Moment hierarchy for the transverse-field Ising antiferromagnet on a six-coordinated tetragonal net, J = (0.8, 1, 0.2), h = 1.5

Spins 1/2 with Pauli matrices X, Y, Z sit on an infinite six-coordinated tetragonal net. Its 3D cell has four sites (A1 to A4), and A4(0,0,1) is A4 shifted by (0,0,1) cells. Each cell's twelve bonds form three symmetry classes:
class 1, J₁ = 0.8: A1–A4, A1–A4(0,0,1), A2–A3, A2–A3(0,0,1) (making chains)
class 2, J₂ = 1: A1–A1(0,0,1), A2–A2(0,0,1), A3–A3(0,0,1), A4–A4(0,0,1) (making chains)
class 3, J₃ = 0.2: A1–A2, A1–A3(0,−1,−1), A2–A4(1,0,1), A3–A4(1,1,0) (making chains)
H = Σ J ZᵢZⱼ − h Σ Xᵢ counts each bond once, with h = 1.5. Bound the ground-state energy per site, e.

Bounds and proved ranges are rounded outwards (lower ends down, upper ends up), and a tiny safety margin can shift even round values. Gaps and percentages come from the printed numbers.

Let z₁, z₂, z₃ be the means of ⟨ZZ⟩ over each class and x that of ⟨X⟩ over the sites. Then e = 0.8 z₁ + z₂ + 0.2 z₃ − 1.5 x. Squares give a first bound. Products are symmetrized, so that anticommuting strings cancel, and a string outside H is bounded by ±1.
Call A1 site 0 and A4, A4(0,0,1), A1(0,0,1), A1(0,0,−1), A2, A3(0,−1,−1) sites 1 to 6, with T₁ = Z₀Z₁+Z₀Z₂, T₂ = Z₀Z₃+Z₀Z₄, T₃ = Z₀Z₅+Z₀Z₆ and T₄ = X₀. For V = −1.36 − 0.21 T₁ − 0.32 T₂ − 0.06 T₃ + T₄,
  0 ≤ V² = 1.8496 + 0.5712 T₁ + 0.8704 T₂ + 0.1632 T₃ − 2.72 T₄ + 0.0441 T₁² + 0.1344 T₁T₂ + 0.0252 T₁T₃ − 0.42 T₁T₄ + 0.1024 T₂² + 0.0384 T₂T₃ − 0.64 T₂T₄ + 0.0036 T₃² − 0.12 T₃T₄ + T₄².
On average T₁ = 2z₁, T₂ = 2z₂, T₃ = 2z₃, T₄ = x, T₁² = 2 + 2z₂, T₁T₂ ≤ 2 + 2z₁, T₁T₃ ≤ 4, T₁T₄ = 0, T₂² ≤ 4, T₂T₃ ≤ 4, T₂T₄ = 0, T₃² ≤ 4, T₃T₄ = 0 and T₄² = 1, so 1.4112 z₁ + 1.829 z₂ + 0.3264 z₃ − 2.72 x ≥ −3.885.
Multiplying by 0.5467 gives e ≥ −2.12393 + R, with the remainder R = 0.0285 z₁ + 0.00009 z₂ + 0.02156 z₃ − 0.01298 x (rounded away from zero). Since z₁ ≥ −1, z₂ ≥ −1, z₃ ≥ −1 and x ≤ 1, R ≥ −0.06313. So e ≥ −2.1871.

Any state bounds e from above. These repeat a unit along the given cell vectors, perhaps with commuting or disjoint gates on top, so that interval arithmetic can evaluate them on the infinite lattice.
optimized unit | repeated by | e ≤
eight unentangled spins | (1,0,0) (0,1,0) (0,0,2) | −1.6687
eight spins with 24 commuting gates exp(−iθSᶻSᶻ), one a bond, in local axes | (1,0,0) (0,1,0) (0,0,2) | −1.7106
two 12-site clusters | (1,0,0) (0,1,3) (0,1,−3) | −1.7076
one 16-site cluster joined by two 4-site gates | (1,0,1) (1,0,−3) (0,1,2) | −1.7184

The matrix ⟨P†Q⟩ over any list of operators is positive semidefinite in every state. A ground state averaged over symmetries keeps its energy, so entries can be equated under translations and 8 point operations, and many vanish or coincide by spin symmetries and time reversal. Optimizing over the remaining entries, or moments, is a semidefinite program, whose dual certificate is verified in interval arithmetic. The list is centred on A1, with 1 included, and reach is the sum of an operator's sites' distances from the centre, in bonds. For example, with A1, A4, A1(0,0,1), A2 as sites 0 to 3, the matrix's real part includes
P \ Q | Z₀ | Z₁ | Z₂ | Z₃ | iY₀
Z₀ | 1 | z₁ | z₂ | z₃ | x
Z₁ | z₁ | 1 | ⟨Z₁Z₂⟩ | ⟨Z₁Z₃⟩ | 0
Z₂ | z₂ | ⟨Z₁Z₂⟩ | 1 | ⟨Z₂Z₃⟩ | 0
Z₃ | z₃ | ⟨Z₁Z₃⟩ | ⟨Z₂Z₃⟩ | 1 | 0
iY₀ | x | 0 | 0 | 0 | 1

rung | operators added (how many) | moments | e ≥ | relative gap to −1.7184 | uncertified z₁, z₂, z₃, x | seconds
1 | X, Y, Z to reach 1 (21); H's own bond strings to reach 1 (6) | 45 | −1.8527 | 7.8% | −0.17, −0.54, −0.48, 0.72 | <0.1
2 | X, Y, Z to reach 2 (75); H's own bond strings to reach 4 (43) | 484 | −1.8043 | 5.0% | −0.15, −0.55, −0.46, 0.70 | 0.2
3 | other Pauli strings on bonds to reach 2 (72) | 1086 | −1.7716 | 3.1% | −0.11, −0.47, −0.38, 0.76 | 0.6
4 | X, Y, Z to reach 4 (429); H's own bond strings to reach 5 (107) | 4485 | −1.7610 | 2.5% | −0.11, −0.48, −0.39, 0.74 | 24

Starting from rung 3's −1.7716, each group of operators is either dropped or extended by one shell, and the extensions' gains were used to choose rung 4:
operators | e ≥ if dropped | next reach (how many) | moments | e ≥ if extended
X, Y, Z | −1.8092 | 3 (198) | 2009 | −1.7640
H's own bond strings | −1.7795 | 5 (107) | 1853 | −1.7713
other Pauli strings on bonds | −1.8043 | not run | – | –
Dropping X, Y, Z costs most, 0.0376 or 71% of that rung's gap. Of the extensions that were run, that of X, Y, Z gains most, 0.0076 or 14% of that rung's gap.

Rung 4 raises the −2.1871 worked out above to −1.7610, with a separate certificate that isn't printed. So −1.7610 ≤ e ≤ −1.7184, which is 0.0497 to 0.0923 below the unentangled state's −1.6687. Diagonalizing 16 sites with periods (1,0,0) (0,1,0) (0,0,4) gives an uncertified −1.7397. Minimizing and maximizing a mean under rung 3 and e ≤ −1.7184 bounds it too.
symmetry-averaged mean | rung 4, uncertified | best trial state | proved range
z₁ | −0.110 | −0.065 | −0.236 to 0.008
z₂ | −0.480 | −0.440 | −0.720 to −0.199
z₃ | −0.389 | −0.295 | not run
x | 0.743 | 0.778 | 0.548 to 0.930
ZZ on A1–A2(0,0,−1) (2 steps) | 0.371 | not run | −0.155 to 0.701
ZZ on A1–A4(0,0,−1) (2 steps) | 0.205 | not run | −0.084 to 0.480
ZZ on A1–A4(1,0,0) (3 steps) | −0.347 | not run | −0.733 to 0.453
ZZ on A1–A2(0,0,−2) (3 steps) | −0.316 | not run | not run
ZZ on A1–A2(0,0,−3) (4 steps) | 0.243 | not run | not run

At other values of h, rung 3 and a state with commuting gates, its repeating unit and angles chosen afresh for each row, give these bounds, beside the rung's uncertified means:
h | e ≥ | e ≤ | relative gap | z₁ | z₂ | z₃ | x | ZZ on A1–A2(0,0,−1)
0 | −1.2001 | −1.1999 | 0.017% | 0.00 | −1.00 | −1.00 | 0.00 | 1.00
0.5 | −1.2544 | −1.2525 | 0.15% | −0.003 | −0.95 | −0.95 | 0.23 | 0.95
1 | −1.4441 | −1.4162 | 2.0% | −0.06 | −0.72 | −0.68 | 0.54 | 0.68
2 | −2.1887 | −2.1575 | 1.4% | −0.11 | −0.29 | −0.14 | 0.89 | 0.12
2.5 | −2.6489 | −2.6296 | 0.73% | −0.10 | −0.21 | −0.07 | 0.94 | 0.05
3.5 | −3.6075 | −3.5988 | 0.24% | −0.08 | −0.14 | −0.04 | 0.97 | 0.02